A one-dimensional mixture of four Bose gases with contact repulsion

Spinless particles fill an infinite line, with ħ = 1, total density 1 and pair potentials λc δ(x − x′). We bound the ground-state energy per particle, E, at λ = 0.02, 0.1, 0.5 and 5.

Species | Density | Mass | c with A | c with B | c with C | c with D
A (boson) | 0.1 | 1 | 3 | 2 | 0 | 2
B (boson) | 0.2 | 2 | 2 | 4 | 3 | 1
C (boson) | 0.3 | 1 | 0 | 3 | 4 | 2
D (boson) | 0.4 | 2 | 2 | 1 | 2 | 6

Bounds on E and e(γ) are rounded outwards (lower ones down, upper ones up). Gaps come from the printed numbers.

A Lieb–Liniger gas of density n, inverse mass μ and coupling g has the energy density μn³e(γ)/2, with γ = g/(μn). Here e rises from γ at weak coupling to π²/3, and is enclosed from its integral equation, at the unrounded γ. The lowest state of any symmetry is bosonic, so this is a lower bound for any set of species that share μ and g. Split H into such pieces, where the μ's of those that hold a species add to at most its 1/mass, and the g's of those that hold a pair to at most its λc. The pieces' energies add to a lower bound.

λ | Piece | n | μ | g | γ | e(γ) ≥ | Energy
0.02 | BCD | 0.9 | 0.12 | 0.02 | 0.185 | 0.1535 | 0.006714
0.02 | AB | 0.3 | 0.08 | 0.02 | 0.833 | 0.5547 | 0.000599
0.02 | AD | 0.5 | 0.16 | 0.04 | 0.500 | 0.3659 | 0.003659
0.02 | BC | 0.5 | 0.299 | 0.04 | 0.268 | 0.2134 | 0.003988
0.02 | CD | 0.7 | 0.11 | 0.02 | 0.260 | 0.2079 | 0.003922
0.02 | D | 0.4 | 0.11 | 0.04 | 0.909 | 0.5938 | 0.002090
So E ≥ 0.02097. Unused coupling: AB 0.02.
0.1 | BCD | 0.9 | 0.13 | 0.1 | 0.855 | 0.5658 | 0.02681
0.1 | AB | 0.3 | 0.063 | 0.1 | 5.29 | 1.815 | 0.00154
0.1 | AD | 0.5 | 0.15 | 0.2 | 2.67 | 1.260 | 0.01181
0.1 | BC | 0.5 | 0.304 | 0.2 | 1.32 | 0.7847 | 0.01491
0.1 | CD | 0.7 | 0.12 | 0.1 | 1.19 | 0.7290 | 0.01500
0.1 | D | 0.4 | 0.1 | 0.2 | 5.00 | 1.768 | 0.00566
So E ≥ 0.0757. Unused coupling: AB 0.1.
0.5 | BCD | 0.9 | 0.19 | 0.5 | 2.92 | 1.331 | 0.0922
0.5 | AD | 0.5 | 0.13 | 1 | 15.4 | 2.586 | 0.0210
0.5 | BC | 0.5 | 0.305 | 0.86 | 5.64 | 1.867 | 0.0356
0.5 | CD | 0.7 | 0.178 | 0.5 | 4.01 | 1.587 | 0.0484
0.5 | A | 0.1 | 0.87 | 0.5 | 5.75 | 1.883 | 0.0008
0.5 | B | 0.2 | 0.005 | 0.64 | 640 | 3.269 | 0.0001
0.5 | C | 0.3 | 0.327 | 0.14 | 1.43 | 0.8321 | 0.0037
0.5 | D | 0.4 | 0.002 | 1 | 1250 | 3.279 | 0.0002
So E ≥ 0.202. Unused coupling: AB 1, BC 0.14.
5 | BCD | 0.9 | 0.43 | 5 | 12.9 | 2.481 | 0.3889
5 | BC | 0.5 | 0.0696 | 3.1 | 89.1 | 3.147 | 0.0137
5 | CD | 0.7 | 0.0696 | 5 | 103 | 3.165 | 0.0378
5 | A | 0.1 | 1 | 15 | 150 | 3.203 | 0.0016
5 | B | 0.2 | 0.0004 | 11.9 | 149000 | 3.288 | 5×10⁻⁶
5 | C | 0.3 | 0.4308 | 6.9 | 53.4 | 3.056 | 0.0178
5 | D | 0.4 | 0.0004 | 20 | 125000 | 3.288 | 0.00004
So E ≥ 0.459. Unused coupling: AB 10, AD 10, BC 6.9.

From above, a group of species shares one Lieb–Liniger wavefunction, with μ averaged over its particles and g over its pairs. Groups that overlap are independent, and add the mean field λc n n′ for each two of their species. Separate domains divide the line; n is then the density inside one, and its energy is weighted by its share.

λ | Group | Domain (share) | n | μ | g | γ | e(γ) ≤ | Energy
0.02 | A | 1 (1) | 0.1 | 1 | 0.06 | 0.600 | 0.42582 | 0.000213
0.02 | BC | 1 (1) | 0.5 | 0.8 | 0.0704 | 0.176 | 0.14667 | 0.007334
0.02 | D | 1 (1) | 0.4 | 0.5 | 0.12 | 0.600 | 0.42582 | 0.006813
Mean field adds 0.008800, so E ≤ 0.02316.
0.1 | A | 1 (1) | 0.1 | 1 | 0.3 | 3.00 | 1.353 | 0.00068
0.1 | BC | 1 (1) | 0.5 | 0.8 | 0.352 | 0.880 | 0.5790 | 0.02895
0.1 | D | 1 (1) | 0.4 | 0.5 | 0.6 | 3.00 | 1.353 | 0.02165
Mean field adds 0.04400, so E ≤ 0.0953.
0.5 | A | 1 (0.39) | 10/39 | 1 | 1.5 | 5.85 | 1.899 | 0.0062
0.5 | C | 1 (0.39) | 10/13 | 1 | 2 | 2.60 | 1.242 | 0.1102
0.5 | B | 2 (0.61) | 20/61 | 0.5 | 2 | 12.2 | 2.446 | 0.0131
0.5 | D | 2 (0.61) | 40/61 | 0.5 | 3 | 9.15 | 2.247 | 0.0966
Mean field adds 0.0656, so E ≤ 0.292.
5 | A | 1 (0.38) | 5/19 | 1 | 15 | 57.0 | 3.0710 | 0.0106
5 | C | 1 (0.38) | 15/19 | 1 | 20 | 25.3 | 2.8290 | 0.2645
5 | BD | 2 (0.62) | 30/31 | 0.5 | 160/9 | 36.7 | 2.9601 | 0.4158
So E ≤ 0.691.

Method | λ = 0.02 | λ = 0.1 | λ = 0.5 | λ = 5
E ≥, pieces of one species (0.03 s per λ) | 0.01097 | 0.0361 | 0.074 | 0.101
E ≥, pieces of up to two species (0.1 s) | 0.01984 | 0.0704 | 0.175 | 0.341
E ≥, pieces of up to three species (0.1 s) | 0.02097 | 0.0757 | 0.202 | 0.459
E ≥, pieces of up to four species (0.1 s) | 0.02097 | 0.0757 | 0.202 | 0.459
E ≤, all independent | 0.02338 | 0.0982 | 0.385 | 3.202
E ≤, one group | 0.02437 | 0.1044 | 0.364 | 0.951
E ≤, all apart | 0.03896 | 0.1560 | 0.470 | 0.974
E ≤, best grouping | 0.02316 | 0.0953 | 0.292 | 0.691
best gap/upper bound | 9.5% | 21% | 31% | 34%